Ground-state bootstrap of a Kerr oscillator and one linear mode

Bosonic modes a and b have, with no cut-off on the number of quanta,
  H = a†²a² − 4a†a + 2b†b + 0.25(a†b + b†a) − 0.5(a†b†a + a†ab).
Bound its lowest eigenvalue E₀ on both sides.

Bounds, including derived ones, are rounded outwards (lower ones down, upper ones up). Widths and growth factors come from the printed numbers, and keep two significant digits.

Means are taken in a ground state, averaged over complex conjugation, so they are real. The equations of motion are
  [a, H] = 2a†a² − 0.5b†a − 0.5ab − 4a + 0.25b
  [b, H] = −0.5a†a + 0.25a + 2b
Stationarity, ⟨[O, H]⟩ = 0, gives
  O = a: 2⟨a†a²⟩ − 0.5⟨ab⟩ − 0.5⟨b†a⟩ − 4⟨a⟩ + 0.25⟨b⟩ = 0
  O = b: −0.5⟨a†a⟩ + 0.25⟨a⟩ + 2⟨b⟩ = 0
  O = a²: 4⟨a†a³⟩ − ⟨a²b⟩ − ⟨b†a²⟩ − 6⟨a²⟩ + 0.5⟨ab⟩ = 0
  O = a†b: −2⟨a†b†a²⟩ − 0.5⟨a†a²⟩ + 0.5⟨b†ab⟩ + 0.5⟨b†²a⟩ + 0.25⟨a†a⟩ + 6⟨b†a⟩ − 0.25⟨b†b⟩ = 0
  O = ab: 2⟨a†a²b⟩ − 0.5⟨a†a²⟩ − 0.5⟨ab²⟩ − 0.5⟨b†ab⟩ + 0.25⟨a²⟩ − 2⟨ab⟩ + 0.25⟨b²⟩ − 0.5⟨a⟩ = 0
No operator lowers the ground energy, so ⟨O†[H, O]⟩ ≥ 0:
  O = a: −2⟨a†²a²⟩ + ⟨a†ab⟩ + 4⟨a†a⟩ − 0.25⟨b†a⟩ ≥ 0
  O = a†: 2⟨a†²a²⟩ − ⟨a†ab⟩ + 0.25⟨b†a⟩ − ⟨b⟩ − 4 ≥ 0
  O = b: 0.5⟨a†ab⟩ − 0.25⟨b†a⟩ − 2⟨b†b⟩ ≥ 0
  O = b†: −0.5⟨a†ab⟩ + 0.25⟨b†a⟩ + 2⟨b†b⟩ + 2 ≥ 0
  O = a†a: −0.25⟨b†a⟩ ≥ 0
  O = a†b: 2⟨a†²b†a²b⟩ + 0.5⟨a†²a²b⟩ − ⟨a†b†ab²⟩ − 0.25⟨a†b†a²⟩ − 2⟨a†b†ab⟩ + 0.25⟨b†²ab⟩ + ⟨a†ab⟩ − ⟨b†b²⟩ − 0.25⟨b†a⟩ − 6⟨b†b⟩ ≥ 0

For a short certificate, H equals −7.5 + v†Gv, where the positive pivots of G's Gaussian elimination show that it is a sum of squares:
  v = (b, a†a, a, a†, 1), G = [2, −0.5, 0.25, 0, 0; −0.5, 1, −0.133, 0.133, −2.54; 0.25, −0.133, 0.0501, 0, 0.231; 0, 0.133, 0, 0.0299, −0.364; 0, −2.54, 0.231, −0.364, 7.4701], pivots ≈ 2.0, 0.88, 0.013, 9.6×10⁻⁴, 0.044
So E₀ ≥ −7.5.

By themselves, squares O†O with O above weight 2 add nothing, since their leading terms can't cancel. They count in the rows that impose both ⟨O†O⟩ ≥ 0 and ⟨O†[H, O]⟩ ≥ 0. The weights are 1 for a and 2 for b. The table has the least and greatest ⟨H⟩ that the constraints allow, for all O up to a weight, from exactly checked semidefinite duals. The width between them is relative to 2.28, the best upper bound's gain over the best coherent state, whose energy is about −5.104.

constraints | free moments | lower | upper | width | seconds
squares only | 16 | −7.411 | none | — | 0.02
both, weight 2 | 14 | −7.411 | −3.13 | 1.9 | 0.05
both, weight 3 | 35 | −7.411 | −3.13 | 1.9 | 0.3
both, weight 4 | 60 | −7.381234 | −7.333 | 0.021 | 0.6
both, weight 5 | 105 | −7.38116946 | −7.3811665 | 1.3×10⁻⁶ | 14

A trial state with 30 oscillator states a mode gives E₀ ≤ −7.38116939. With constraints left out at weight 5, each bound's distance from the opposite end of the best interval, [−7.38116946, −7.38116939], grows by the factor in brackets:

restriction | lower | upper
O above weight 2 only annihilates | −7.411 (×4.3×10⁵) | −3.13 (×1.4×10⁶)
O above weight 2 has at most one creation operator | −7.3823 (×16000) | −7.315 (×22000)
no O above weight 2 mixes modes | −7.3910 (×1.4×10⁵) | −7.26 (×41000)
⟨O†[H, O]⟩ ≥ 0 only to weight 4, stationarity kept | −7.3811766 (×100) | −7.335 (×16000)
⟨O†O⟩ only to weight 4 | −7.38116997 (×8.3) | −7.3811601 (×3.2)

With ⟨H⟩ at most the trial state's energy, the constraints bound other means, beside uncertified values.

mean of | certified at weight 5 | an optimum with squares only
a†a | [3.01308, 3.01310] | 2.97
b†b | [0.77362, 0.77364] | 0.77
a†²a² | [6.23305, 6.23306] | 6.01
a† + a | [−1.95747, −1.95746] | −1.97
a†² + a² | [0.91535, 0.91536] | 0.40
a†b + b†a | [−1.91526, −1.91525] | −2.01
a†b† + ab | [−1.79955, −1.79953] | −1.85
a†b†ab | [2.31211, 2.31212] | not fixed

The best coherent state, rounded to a = −1.6 and b = 0.8, gives E₀ ≤ −5.094. On the Fock states |2, 1⟩, |3, 0⟩, |3, 1⟩, |3, 2⟩, |4, 0⟩,
  H = [−4, 0.25√3, 0, 0, 0; 0.25√3, −6, −1.5, 0, 0; 0, −1.5, −4, −1.5√2, 0.5; 0, 0, −1.5√2, −2, 0; 0, 0, 0.5, 0, −4],
and the vector (−0.14, 1, 0.7, 0.29, −0.11) gives E₀ ≤ −7.10. The ratio ⟨a†²a²⟩/⟨a†a⟩² is in [0.6865, 0.6866], so the number distribution is narrower than Poisson's. The covariance of a†a and b†b is negative, in [−0.01895, −0.01885].